A Landau-level droplet of eight bosons at L = 43 with Gaussian repulsion: bounds from smaller clusters

Eight bosons in the plane are restricted to one Landau level, with orbitals of angular momentum 0, 1, 2, … and total angular momentum L = 43, which leaves 14,012 states. A pair of relative angular momentum m (even) has the energy V_m = (3/4)^m, as for a Gaussian potential in the lowest level. Bound the least interaction energy E.

Bounds are rounded outwards (lower ones down, upper ones up), the certificate's constant down, and the first term of each S(x) up. Gaps come from the printed numbers.

The energy is Σ V_m n_m, where n_m ≥ 0 is the mean number of pairs with that m, so conditions on the n_m bound it from below. The m of the 28 pairs sum to 8/2 times the part of L that isn't in the centre of mass, so Σ m n_m ≤ 8·43/2 = 172, a mean m ≤ 43/7. The optimum, on the convex hull of V_m, is n₆ = 26 and n₈ = 2, with V₆ = 729/4096 and V₈ ≈ 0.1001, so E ≥ 26·(729/4096) + 2·0.1001 → 4.82.

The guiding-centre structure factor at wave number √x is a mean square. Averaged over directions, that says S(x) = 4 exp(x/2) + Σ n_m L_m(x) ≥ 0, with Laguerre's L_m. With the first term rounded up, that optimum has S(0.6) ≈ 5.4 + 26·(−0.543) + 2·(−0.433) ≈ −9.6. Imposing it at 19 points up to x = 5 gives 7.97, at n₀ ≈ 0.136, n₂ ≈ 8.51, n₄ ≈ 7.96, n₁₀ ≈ 6.77 and n₁₂ ≈ 4.62 (rounded afterwards). The rounded certificate is V_m ≥ 0.6202 − 0.043 m + 0.29 L_m(0.5) + 0.083 L_m(0.6) + 0.0064 L_m(2) for m = 0, 2, …, 42, so E ≥ 28·0.6202 − 0.043·172 − 0.29·5.14 − 0.083·5.4 − 0.0064·10.88 ≥ 7.96. The unrounded certificate, which isn't printed, proves the stronger 7.97.

Clusters give another bound. Let e_k(M) be the least energy of k particles with angular momentum M. Any k of the eight have the same energy per pair as the whole, and a mean internal M ≤ 43(k − 1)/7, so the lower convex hull of e_k over all M ≤ 43 bounds that energy. Only M near the mean are listed, but the hull also takes in the others, bounded by diagonalization or by the hull for k − 1.
k = 3, mean M ≤ 86/7: for M = 8 to 17, e₃ ≥ 1.166, 0.9005, 0.9005, 0.8258, 0.6022, 0.6022, 0.5769, 0.4028, 0.4028, 0.4028. The hull rests on M = 12 and 15, so E ≥ (28/3)·[(19/21)·0.6022 + (2/21)·0.4028] ≥ 5.44.
k = 4, mean M ≤ 129/7: for M = 14 to 23, e₄ ≥ 2.0862, 1.8947, 1.6543, 1.6543, 1.5543, 1.4462, 1.2307, 1.2307, 1.1848, 1.113. The hull rests on M = 16 and 20, so E ≥ (28/6)·[(11/28)·1.6543 + (17/28)·1.2307] ≥ 6.51.
k = 5, mean M ≤ 172/7: for M = 20 to 29, e₅ ≥ 3.2152, 3.202, 3.0671, 2.8938, 2.7291, 2.5255, 2.5255, 2.4419, 2.2628, 2.1961. The hull rests on M = 20 and 25, so E ≥ (28/10)·[(3/35)·3.2152 + (32/35)·2.5255] ≥ 7.23.

From above, the best single configuration, in the orbitals 0² 3¹ 8⁵ (exponents are occupations), has n₀, n₂, …, n₁₄ ≈ 4.35, 5.45, 7.50, 3.30, 0.95, 2.60, 0.85, 1.05 and, from all its unrounded n_m, E ≤ 10.69. Diagonalization gives 2.26, 5.96, 4.25, 4.88, 3.58, 2.88, 2.20, 1.22 and E ≤ 8.45.
bound | largest matrix | E ≥ | gap/8.45 | time
pairs | 1 | 4.82 | 43% | –
pairs and S(x) | 1 | 7.97 | 5.7% | 10 ms
k = 3 | 33 | 5.44 | 36% | 10 ms
k = 4 | 225 | 6.51 | 23% | 50 ms
k = 5 | 1469 | 7.23 | 14% | 3 s

For L = 40 to 45, the best of these methods, rerun at each L (reaching k = 5, 5, 5, 5, 4 and 4, with clusters capped at 1,600 states), put E in [8.51, 8.99], [8.31, 8.85], [8.14, 8.61], [7.97, 8.45], [7.79, 8.29], [7.63, 8.12].